Bounds on ground-state correlations in the spinless t–V model on the chain with third-neighbour bonds at n = 1/2

Spinless fermions move on an infinite one-dimensional lattice. The bonds are of two types:
  α (first neighbours): j–(j+1), with t = 1, V = 4
  β (third neighbours): j–(j+3), with t = 0.25, V = 1
Each site has four bonds.

  H = Σ_bonds [−t T_ij + V q_i q_j],

with T_ij = c†_i c_j + h.c. and q_i = n_i − ½. There are n = 1/2 fermions per site, and e is the ground-state energy per site. What can be proved about ⟨q_0 q_1⟩ and ⟨T_01⟩ and about other local means, in any ground state averaged over the translations and point symmetries of H?

Bounds and proved ranges are rounded outwards (lower ends down, upper ends up). Percentages and ratios come from the printed numbers.

Averaging also over the particle–hole symmetry changes none of the means bounded here. The state's expectation values (moments) have the given density, and obey four more kinds of constraint. Minimizing and maximizing a mean over all symmetric moments that do so is a semidefinite program, whose dual certifies the range.

Positivity: ⟨O†O⟩ ≥ 0 for every O on one bond, and for all linear combinations of the following. Operators are taken from windows: those of radius 0 to 5, counted in bonds, around the sites 0 1 2 3 4 5 hold 6, 12, 18, 24, 30 and 36 sites. The largest supplies c_i. That of radius 4 supplies n_i; c†_i c_j; c_i c_j; q_i c_j. Here a pair i, j is a bond. Adjoints are included. Positivity is also imposed for all O on the sites 0 1 2 3 4 5 6. These involve 773 moments and give e ≥ −1.41624.

Energy: a ground state lies below every trial state. Uncorrelated sites, filled at random, have energy 0. A Hartree–Fock state in a doubled cell (densities that differ by up to 0.91 on equivalent sites) gives e ≤ −1.41111. A matrix-product state of bond dimension 16 gives e ≤ −1.41237. So the moments' energy is held below −1.41237.

Stationarity: ⟨[H, O]⟩ = 0 for every number-conserving O. A search among O of low degree gave six independent equations with no new moments, raising the bound to −1.41622.

Stability: the state is a ground state of H − μN for some chemical potential μ, so ⟨O†[H − μN, O]⟩ ≥ 0. This is imposed for linear combinations of one-site operators from the window of radius 4. Particle–hole symmetry allows μ = 0, so they may add or remove particles. For Hermitian O it is the sum rule ⟨[O, [H, O]]⟩ ≥ 0:
  O = q_0 gives 2⟨T_01⟩ + 0.5⟨T_03⟩ ≥ 0.

The table has the proved ranges as constraints are added, and then as some are weakened again.
constraints | ⟨q_0 q_1⟩ | ⟨T_01⟩ | seconds
single bonds and energy | −0.2500 to −0.0687 | −0.0877 to 1.0000 | <0.1
positivity and energy | −0.2317 to −0.2168 | 0.2663 to 0.3614 | 10
+ stationarity | −0.2271 to −0.2215 | 0.2902 to 0.3369 | 10
+ stability | −0.2271 to −0.2215 | 0.2902 to 0.3369 | 10
no energy ceiling | −0.2286 to −0.0179 | −0.0031 to 0.5335 | 7
no energy ceiling and no stability | −0.2286 to 0.2500 | −0.4683 to 0.5373 | 6
For ⟨q_0 q_1⟩, stationarity narrows the range by 62%. With no ceiling it is 38 times as wide, and there stability cuts 56% of the range. For ⟨T_01⟩, stationarity narrows the range by 51%. With no ceiling it is 11 times as wide, and there stability cuts 47% of the range.

With all constraints, the proved ranges are these, beside uncertified values.
mean | bonds apart | proved range | best trial state | mean field
⟨T_01⟩ | 1 | 0.2902 to 0.3369 | 0.2984 | 0.2929
⟨T_03⟩ | 1 | −0.016 to 0.036 | 0.026 | 0.030
⟨T_09⟩ | 3 | −0.075 to 0.078 | 0.0001 | 0.0001
⟨T_07⟩ | 3 | −0.076 to 0.061 | 0.00001 | −0.0001
⟨T_05⟩ | 3 | −0.044 to 0.054 | −0.006 | −0.006
⟨q_0 q_1⟩ | 1 | −0.2271 to −0.2215 | −0.2259 | −0.2264
⟨q_0 q_3⟩ | 1 | −0.207 to −0.192 | −0.204 | −0.205
⟨q_0 q_2⟩ | 2 | 0.193 to 0.206 | 0.203 | 0.204
⟨q_0 q_6⟩ | 2 | 0.190 to 0.209 | 0.203 | 0.205
⟨q_0 q_4⟩ | 2 | 0.190 to 0.207 | 0.203 | 0.205
⟨q_0 q_5⟩ | 3 | −0.208 to −0.190 | −0.203 | −0.205
⟨q_0 q_9⟩ | 3 | −0.211 to −0.176 | −0.203 | −0.205
⟨q_0 q_7⟩ | 3 | −0.210 to −0.184 | −0.203 | −0.205
⟨q_0 q_8⟩ | 4 | 0.178 to 0.210 | 0.203 | 0.205
⟨q(0) q(12)⟩ | 4 | 0.163 to 0.211 | 0.203 | 0.205
⟨q(0) q(10)⟩ | 4 | 0.172 to 0.211 | 0.203 | 0.205

The ranges prove, for instance, ⟨q_0 q_3⟩ > ⟨q_0 q_1⟩. They exclude none of the mean-field values. The energy itself is known to 0.27% of the 1.41237 gained over the uncorrelated sites: −1.41622 ≤ e ≤ −1.41237.